The equation of state of the extended Hubbard model on a chain with four-rings and four sites per cell

Spin-½ electrons move on an infinite one-dimensional lattice with sites A, B, C and D in each cell. Each cell's bonds, with the far end's cell offset in brackets, are of two types:
  α: A–C
  β: B–C, C–D, C–B(1), C–D(1)
Coordination numbers are 1 for A, 2 for B and D, and 5 for C.

  H = Σ_bonds [−t T_ij + V n_i n_j] + Σ_sites U d_i,

with T_ij = Σ_σ (c†_iσ c_jσ + h.c.), n_i = n_i↑ + n_i↓ and d_i = n_i↑ n_i↓. Here t = 1, V = 0.5 and U = 6. Let e(n) be the ground-state energy per site at n electrons per site. What do bounds on it prove about the chemical potential, the charge gap at n = 5/4 and phase separation?

Bounds are rounded outwards (lower ones down, upper ones up), and the lines' intercepts down; a tiny safety margin can shift even round values. Percentages come from the printed numbers.

Lower bounds come from Anderson's argument. In a symmetry-averaged state equivalent terms have equal means, so one cell of H − μ Σ n_i has the same mean as any cluster operator h with the same total coefficient for each type of term. That mean is at least the lowest level of h over all particle numbers. The equivalent sites are B ~ D. The coefficients are optimized on the sites A0 B0 C0 D0, and then on C0 A1 B1 C1 D1 B2 C2 D2, there with T_ij and S_i·S_j allowed on further pairs (S_i the spin at i), in 4 s a point. Sites are named by position, so B1 is site B of cell 1. Upper bounds are from matrix-product states of bond dimension up to 56. The gap between the two is given relative to the energy that the upper bound gains over uncorrelated sites, filled at random so as to minimize just the on-site terms.

At n = 5/4, with sites numbered from 1 as listed, the coefficients on four sites, at μ = 5.95, round to
  h = −T_13 − 4(T_23 + T_34)/2 + 6 d_1 + 12(d_2 + d_4)/2 + 6 d_3 + 0.5 n_1 n_3 + 2(n_2 n_3 + n_3 n_4)/2 − 5.95 n_1 − 11.9(n_2 + n_4)/2 − 5.95 n_3.
With 0, 1, 2, … electrons the lowest levels are about 0.00, −8.95, −16.07, −21.35, −24.837, −24.837, −24.42, −20.48, −13.60. The proved minimum gives e ≥ [−24.8369 + 5.95 × 5]/4 ≥ 1.228.

The table's other lower bounds, including all those on 8 sites, come from separate certificates that are not shown. Unless stated otherwise, what follows uses the better lower bound in each row. Each certificate holds at every density, as a line of slope μ below e(n).
n | lower bound, 4 sites | lower bound, 8 sites | upper bound | uncorrelated sites | gap | the better bound's line
1/8 | −0.376 | −0.364 | −0.348 | 0.010 | 4.5% | −0.056 − 2.47n
1/4 | −0.751 | −0.624 | −0.586 | 0.039 | 6.1% | −0.296 − 1.315n
1/2 | −1.042 | −0.704 | −0.669 | 0.156 | 4.2% | −1.006 + 0.604n
3/4 | −0.876 | −0.503 | −0.480 | 0.352 | 2.8% | −1.845 + 1.789n
1 | −0.260 | 0.133 | 0.152 | 0.625 | 4.0% | −4.408 + 4.541n
5/4 | 1.228 | 1.610 | 1.663 | 2.477 | 6.5% | −6.279 + 6.311n
3/2 | 2.820 | 3.246 | 3.287 | 4.406 | 3.7% | −7.497 + 7.162n
13/8 | 4.056 | 4.238 | 4.288 | 5.400 | 4.5% | −10.439 + 9.032n
7/4 | 5.292 | 5.440 | 5.456 | 6.414 | 1.7% | −13.646 + 10.906n
Exactly, e(0) = 0 and e(2) = 8.5.

Since e is convex, its slopes on either side of n lie between those of any chords to a lower and a higher density. The best chords give:
  n = 1/8: μ ≥ (−0.364 − 0)/0.125 ≥ −2.92 and μ ≤ (−0.586 + 0.364)/0.125 ≤ −1.77
  n = 1/4: μ ≥ (−0.624 + 0.348)/0.125 ≥ −2.21 and μ ≤ (−0.669 + 0.624)/0.25 ≤ −0.18
  n = 1/2: μ ≥ (−0.704 + 0.586)/0.25 ≥ −0.48 and μ ≤ (−0.480 + 0.704)/0.25 ≤ 0.90
  n = 3/4: μ ≥ (−0.503 + 0.669)/0.25 ≥ 0.66 and μ ≤ (0.152 + 0.503)/0.25 ≤ 2.62
  n = 1: μ ≥ (0.133 + 0.480)/0.25 ≥ 2.45 and μ ≤ (1.663 − 0.133)/0.25 ≤ 6.12
  n = 5/4: μ ≥ (1.610 − 0.152)/0.25 ≥ 5.83 and μ ≤ (3.287 − 1.610)/0.25 ≤ 6.71
  n = 3/2: μ ≥ (3.246 − 1.663)/0.25 ≥ 6.33 and μ ≤ (4.288 − 3.246)/0.125 ≤ 8.34
  n = 13/8: μ ≥ (4.238 − 3.287)/0.125 ≥ 7.60 and μ ≤ (5.456 − 4.238)/0.125 ≤ 9.75
  n = 7/4: μ ≥ (5.440 − 4.288)/0.125 ≥ 9.21 and μ ≤ (8.5 − 5.440)/0.25 ≤ 12.24
The charge gap at n = 5/4, the jump of the slope, is at most 6.71 − 5.83 = 0.88. Chords cannot show that it is positive.

If two densities coexist, e is linear between them. That rules out these pairs, and any that enclose them:
  0 and 1/4: mixed with weights 1/2 and 1/2, they have energy at least −0.312, but e(1/8) ≤ −0.348;
  1/8 and 1/2: mixed with weights 2/3 and 1/3, they have energy at least −0.478, but e(1/4) ≤ −0.586;
  1/4 and 3/4: mixed with weights 1/2 and 1/2, they have energy at least −0.564, but e(1/2) ≤ −0.669;
  1/2 and 1: mixed with weights 1/2 and 1/2, they have energy at least −0.286, but e(3/4) ≤ −0.480;
  3/4 and 5/4: mixed with weights 1/2 and 1/2, they have energy at least 0.553, but e(1) ≤ 0.152;
  1 and 3/2: mixed with weights 1/2 and 1/2, they have energy at least 1.689, but e(5/4) ≤ 1.663;
  5/4 and 13/8: mixed with weights 1/3 and 2/3, they have energy at least 3.362, but e(3/2) ≤ 3.287;
  3/2 and 7/4: mixed with weights 1/2 and 1/2, they have energy at least 4.343, but e(13/8) ≤ 4.288;
  13/8 and 2: mixed with weights 2/3 and 1/3, they have energy at least 5.658, but e(7/4) ≤ 5.456.

At a given μ the density minimizes e − μn. A line a + sn and a trial value Φ of e − μn then require a + (s − μ)n ≤ Φ.
  At μ = 0 the state with n = 1/2 reaches −0.669, so n ≥ (−0.669 + 0.296)/(−1.315) ≥ 0.28 and n ≤ (−0.669 + 1.006)/0.604 ≤ 0.56.
  At μ = 3 the state with n = 1 reaches −2.848, so n ≥ (−2.848 + 1.845)/(1.789 − 3) ≥ 0.82 and n ≤ (−2.848 + 4.408)/(4.541 − 3) ≤ 1.02.
  At μ = 5.5 the state with n = 1 reaches −5.348, so n ≥ (−5.348 + 4.408)/(4.541 − 5.5) ≥ 0.98 and n ≤ (−5.348 + 6.279)/(6.311 − 5.5) ≤ 1.15.
  At μ = 8 the state with n = 3/2 reaches −8.713, so n ≥ (−8.713 + 7.497)/(7.162 − 8) ≥ 1.45 and n ≤ (−8.713 + 10.439)/(9.032 − 8) ≤ 1.68.